Frustrating spins 1 on an 8-site fragment of the face-centred cubic lattice

All 8 sites have spin s = 1. H = Σ J Sᵢ·Sⱼ over 15 bonds:
J = 1 on 1–2, 1–4, 1–5, 2–3, 3–5, 3–6, 4–7, 5–7, 7–8
J = x on 2–4, 2–5, 4–5, 5–6, 5–8, 6–8
As x rises from 0, bound the first point x* at which the ground state's total spin changes.

Bounds are rounded outwards (lower ones down, upper ones up), and the intercepts and slopes of the states' lines are rounded up. Percentages come from the printed bounds.

Write H = A + xB. For x ≤ 0, Lieb–Mattis applies to the sublattices {1,3,7} and {2,4,5,6,8}, of spins 3×1 = 3 and 5×1 = 5, so S = 2. Let E be the lowest energy with S = 2, and F that of the other 8 sectors. Certified diagonalization (<0.1 s) gives, at x = 0:
S | multiplets | energy ≥ | slope ⟨B⟩ ≤
0 | 91 | −10.354 | 0.405
1 | 232 | −11.062 | 2.387
2 | 280 | −11.671 | 5.446
3 | 238 | −9.869 | 5.419
4 | 154 | −7.465 | 5.348
5 | 76 | −4.436 | 5.263
The 3 sectors left out have energy ≥ −0.735.

Split B into solvable pieces, with S(…) summing spins:
  0.5 S(2,4,5)² ≥ 0
  0.5 S(5,6,8)² ≥ 0
Subtract the squares' s(s+1) terms, 3×2 = 6. So B ≥ −6. By Weyl, F ≥ −11.062 − 6x while E's state at x = 0 gives E ≤ −11.67 + 5.446x, so x* ≥ 0.608/11.446 ≥ 0.0531.

E and F are concave, so they lie above their chords and below their states' lines ⟨A⟩ + x⟨B⟩. The spin holds while one of E's lines is under F's chords, and has changed once one of F's lines is under E's chords. A coarse scan first finds the spin changed at x = 0.5, so start there.
x = 0.5: E ≥ −9.167 with line −11.135 + 3.939x, and F ≥ −10.395 (S = 0) with line −10.071 − 0.644x.
  −11.67 + 5.446x minus F's chord is −0.608 at 0 and 1.448 at 0.5, so x* ≥ 0.5×0.608/2.056 ≥ 0.147.
  S = 1's line from x = 0, −11.061 + 2.387x, minus E's chord is 0.61 at 0 and −0.7005 at 0.5, so x* ≤ 0.5×0.61/1.3105 ≤ 0.233.
x = 0.2: E ≥ −10.603 with line −11.644 + 5.209x, and F ≥ −10.603 (S = 1) with line −11.039 + 2.186x.
  −11.644 + 5.209x minus F's chord is −0.582 at 0 and 0.0008 at 0.2, so x* ≥ 0.2×0.582/0.5828 ≥ 0.1997.
  −11.039 + 2.186x minus E's chord is 0.0012 at 0.2 and −0.779 at 0.5, so x* ≤ 0.2 + 0.3×0.0012/0.7802 ≤ 0.2005.
x = 0.1999: E ≥ −10.6031 with line −11.6443 + 5.209x, and F ≥ −10.603 (S = 1) with line −11.0398 + 2.1859x.
  [0, 0.1999] is safe: at worst, at 0.1999, −10.60302 < −10.60300.
  −11.6443 + 5.209x minus F's chord is −0.0000209 at 0.1999 and 0.0005 at 0.2, so x* ≥ 0.1999 + 0.0001×0.0000209/0.0005209 ≥ 0.1999.
  −11.0398 + 2.1859x minus E's chord is 0.00038 at 0.2 and −0.77985 at 0.5, so x* ≤ 0.2 + 0.3×0.00038/0.78023 ≤ 0.2002.

So 0.1999 ≤ x* ≤ 0.2002. The width is 0.15% of the lower end, and Weyl's bound reached 27% of that end. To first order in x, S = 1 would cross at (−11.062 + 11.671)/(5.446 − 2.387) ≈ 0.199. Classical spins start to cant near 0.189. Further diagonalization finds a ground state with S = 1 at x = 0.201; S = 0 at x = 0.5 and 1; S = 1 at x = 1.5, 2, 3, 5 and 10.